A renormalized lower bound for the spin-1 Heisenberg chain with rhombic anisotropy and a field along z

Each site n ∈ ℤ has a spin Sₙ of length 1 (ħ = 1), and

H = Σₙ [Sₙ·Sₙ₊₁ − 0.1 [(Sˣₙ)² − (Sʸₙ)²] − 3 Sᶻₙ].

Bound the ground-state energy per site, e, by consistent marginals that a matrix-product tensor compresses.

Bounds are rounded outwards (lower ones down, upper ones up). Gaps come from the printed numbers.

Turning every second spin by π about z makes the summand −SˣₙSˣₙ₊₁ − SʸₙSʸₙ₊₁ + SᶻₙSᶻₙ₊₁ − 0.1 (Sˣₙ)² + 0.1 (Sʸₙ)² − 3 Sᶻₙ, and all below is in that frame. Take the matrix-product state with A(+) = [[6, −2], [2, 3]], A(0) = [[−4, −2], [2, 0]] and A(−) = [[1, 1], [−1, −1]]. On the entries 11, 12, 22 of a symmetric M, its transfer map M → ΣAMAᵀ is [[53, −6, 9], [3, 8, −7], [9, 14, 10]], with leading eigenvalue 54.71. Contracting with the left and right fixed points [[0.825, −0.027], [−0.027, 0.175]] and [[0.825, 0.027], [0.027, 0.175]] (shown rounded) gives ⟨SˣₙSˣₙ₊₁⟩ = 0.47728, ⟨SʸₙSʸₙ₊₁⟩ = 0.18787, ⟨SᶻₙSᶻₙ₊₁⟩ = 0.29635, ⟨(Sˣₙ)²⟩ = 0.75563, ⟨(Sʸₙ)²⟩ = 0.57294 and ⟨Sᶻₙ⟩ = 0.61429, so e ≤ −2.2299. Bond dimension χ = 48 gives e ≤ −2.2354. The best product state found has −2.1490, which puts the correlation energy at about 0.0864. Gaps to −2.2354, in brackets below, are fractions of that.

Minimizing the energy over density matrices of a window whose left and right marginals agree gives e ≥ −2.501 on 2 sites (307%), −2.336 on 3 (116%), −2.270 on 4 (40%) and −2.263 on 5 (32%), the last in 1 s.

Beyond four sites, keep only ω = (1⊗W⊗1)ρ(1⊗W⊗1)ᵀ, of side 9χ², where W sends the inner spins to the product of their matrices: ++ → [[32, −18], [18, 5]], +0 → [[−28, −12], [−2, −4]], +− → [[8, 8], [−1, −1]], 0+ → [[−28, 2], [12, −4]], 00 → [[12, 8], [−8, −4]], 0− → [[−2, −2], [2, 2]], −+ → [[8, 1], [−8, −1]], −0 → [[−2, −2], [2, 2]], −− → [[0, 0], [0, 0]], and so on. If R and L multiply in one more spin's matrix on the right and on the left, the next length's ω′ ⪰ 0 has tr_right ω′ = (1⊗R)ω(1⊗R)ᵀ and tr_left ω′ = (L⊗1)ω(L⊗1)ᵀ. The state is also averaged over the rotation by π about z, which the four-site ρ must respect. The true state meets all these conditions whatever the tensor, so each entry below is a lower bound on e. A column ends when it stalls, closes the gap or grows costly.

sites | side of ρ | the tensor above | a χ = 3 tensor with energy −2.2346
6 | 729 | −2.254 (22%), 0.2 s | −2.253 (20%), 2 s
8 | 6561 | −2.246 (12%), 0.3 s | −2.2444 (10%), 4 s
12 | 3¹² | −2.2422 (7.9%), 0.4 s | −2.2382 (3.2%), 7 s
16 | 3¹⁶ | −2.2418 (7.4%), 0.6 s | −2.2372 (2.1%), 12 s
24 | 3²⁴ | −2.2417 (7.3%), 1 s | −2.2368 (1.6%), 24 s

Compression leaves a gap of 0.0014 at best in this table, 20 times smaller than the 0.0276 of five full sites. A random χ = 2 tensor gives −2.255 (23%) on 12 sites. Altogether −2.2368 ≤ e ≤ −2.2354. The lower bound comes from the table's entry for 24 sites and χ = 3, and the upper from the state with χ = 48, by separate certificates that are not printed.

uncertified mean, in the turned frame | optimum on 24 sites, χ = 3 | a trial state of large χ
SˣₙSˣₙ₊₁ | 0.4120 | 0.4224
SʸₙSʸₙ₊₁ | 0.2332 | 0.2208
SᶻₙSᶻₙ₊₁ | 0.3093 | 0.3119
(Sˣₙ)² | 0.7249 | 0.7308
(Sʸₙ)² | 0.6002 | 0.5918
Sᶻₙ | 0.6295 | 0.6301